The monomer–dimer gas on a three-dimensional net with coordination 3, 4 and 5

The infinite net has sites A, B, C and D in each cell (r₁,r₂,r₃). The bonds are A–B, A–B(1,0,0), A–D, A–D(0,1,−1), B–C, B–C(0,1,0), B–C(0,0,−1), C–D and their translates, where a bare letter means cell 0. Dimers cover bonds, no two sharing a site, with activity z = 1. Bound the pressure p = lim (ln Z)/N per site.

Bounds are rounded outwards (lower ones down, upper ones up). Gaps and percentages come from the printed numbers.

By Heilmann–Lieb the matching polynomial's roots are real, with squares x ≤ 4(5 − 1) = 16. So p is the mean of g(x) = ½ ln(1 + x), whose derivatives alternate in sign. By Godsil, ⟨xᵏ⟩ counts closed walks of length 2k on the tree of self-avoiding paths.

From A, the paths of 1, 2, … steps number 4, 12, 36, 118, 350, and the closed walks of 2, 4, … steps 4, 4² + 2×4 + 2×2 = 28, 4³ + 2×4×12 + 2×4² + 2×2² + 36 = 236, then 2194 and 21672.
From B, the paths of 1, 2, … steps number 5, 15, 46, 136, 426, and the closed walks of 2, 4, … steps 5, 5² + 5×3 = 40, 5³ + 2×5×15 + 5×3² + 46 = 366, then 3588 and 36738.
From C, the paths of 1, 2, … steps number 4, 14, 42, 126, 374, and the closed walks of 2, 4, … steps 4, 4² + 3×4 + 2 = 30, 4³ + 2×4×14 + 3×4² + 2² + 42 = 270, then 2640 and 27066.
From D, the paths of 1, 2, … steps number 3, 9, 32, 94, 298, and the closed walks of 2, 4, … steps 3, 3² + 3×3 = 18, 3³ + 2×3×9 + 3×3² + 32 = 140, then 1246 and 12000.
With one ring of 4 bonds per cell, the mean first departs from that on the tree of all non-reversing paths at k = 4: 2419 − 8×1/4 = 2417.

For k = 0, 1, …, the moments mₖ = ⟨xᵏ⟩ begin 1, 4, 29, 253, 2417, 24369, 254648, 2729906. The means of (16 − x)xᵏ begin 12, 35, 211, 1631, 14303, 135256.

A Gauss, Radau or Lobatto rule replaces the spectrum by a few weighted nodes with the same moments up to order K, fixing none, one or both ends of x's range as nodes. The others are the roots of a polynomial that is orthogonal under the weight which vanishes at those ends. The rule integrates a Hermite interpolant of g, whose remainder has one sign, so rules with a node at 0 give lower bounds and the others upper bounds.
K = 1: Lobatto gives (3/4) g(0) + (1/4) g(16), so p ≥ 0.354.
   Gauss gives g(4), so p ≤ 0.805.
K = 2: Radau gives (13/29) g(0) + (16/29) g(29/4), so p ≥ 0.582.
   Radau gives (144/157) g(35/12) + (13/157) g(16) ≈ 0.6261 + 0.1173, so p ≤ 0.744.
K = 3: Lobatto gives 0.3871 g(0) + 0.58223 g(211/35) + (171/5584) g(16) ≈ 0 + 0.568 + 0.043, so p ≥ 0.611.
   Gauss, from the roots of 13x² − 137x + 171, gives 0.6660242 g(1.446804) + 0.33397579 g(9.0916576) ≈ 0.2979735 + 0.3860274, so p ≤ 0.685.
K = 4: Radau, from the roots of 19x² − 259x + 676, gives (191/676) g(0) + 0.4937 g(3.518) + 0.2238 g(10.11) ≈ 0 + 0.372 + 0.269, so p ≥ 0.641.
   Radau, from the roots of 1307x² − 12187x + 12564, gives 0.60784 g(1.1804) + 0.38086 g(8.1441) + 0.01130 g(16) ≈ 0.2369 + 0.4214 + 0.0160, so p ≤ 0.675.
K = 5: Lobatto, from the roots of 3141x² − 39116x + 89443, gives 0.2565 g(0) + 0.4742 g(3.018) + 0.26509 g(9.4354) + 0.004222 g(16) ≈ 0 + 0.3298 + 0.3108 + 0.0060, so p ≥ 0.646.
   Gauss, from the roots of 1719x³ − 28931x² + 119104x − 72324, gives 0.4780 g(0.7316) + 0.3632 g(5.351) + 0.1588 g(10.75) ≈ 0.131 + 0.336 + 0.196, so p ≤ 0.663.
K = 6: Radau, from the roots of 72324x³ − 1445697x² + 8125565x − 11171788, gives 0.20559 g(0) + 0.40124 g(2.0394) + 0.27572 g(6.7827) + 0.11745 g(11.167) ≈ 0 + 0.2230 + 0.2829 + 0.1467, so p ≥ 0.6526.
   Radau, from the roots of 1468028x³ − 22960815x² + 85431811x − 44977924, gives 0.44334 g(0.62832) + 0.362955 g(4.75303) + 0.19213 g(10.259) + 0.001576 g(16) ≈ 0.10807 + 0.31754 + 0.23259 + 0.00223, so p ≤ 0.6605.

Gaps are relative to the last row's midpoint, p ≈ 0.656, and some odd K are skipped.
K | p ≥ | p ≤ | gap/p
6 | 0.6526 | 0.6605 | 1.2%
7 | 0.6536 | 0.6577 | 0.63%
8 | 0.6551 | 0.6572 | 0.32%
10 | 0.65575 | 0.65630 | 0.084%
12 | 0.65592 | 0.65608 | 0.024%
14 | 0.655969 | 0.656012 | 0.0066%
15 | 0.655974 | 0.655998 | 0.0037%
These rules and 15 exact moments took 5 s. The Mayer series begins 2 − 29/4 + 253/6 − 2417/8 ≈ −265.2, with growing terms. Over a range of z, K = 8 gives:
z | p ≥ | p ≤
1/4 | 0.297704 | 0.297723
1/2 | 0.45622 | 0.45650
1 | 0.6551 | 0.6572
2 | 0.8875 | 0.8963
4 | 1.144 | 1.170
10 | 1.505 | 1.571

The covered share of the sites is ρ = ⟨zx/(1 + zx)⟩. Its derivatives in x alternate too, and the rules without the top node are Padé approximants. These are the first few.
ρ ≤ 4z/(1 + 4z) = 0.8000
ρ ≥ 16z/(4 + 29z) ≥ 0.4848
ρ ≤ (52z + 171z²)/(13 + 137z + 171z²) ≤ 0.6948
ρ ≥ (76z + 485z²)/(19 + 259z + 676z²) ≥ 0.5880
ρ ≤ (6876z + 65873z² + 72324z³)/(1719 + 28931z + 119104z² + 72324z³) ≤ 0.6533
K = 15 gives 0.63076 ≤ ρ ≤ 0.63097. The Bethe approximation, which ignores rings, gives p ≈ 0.65559, and that lies 0.059% of p below the lower bound.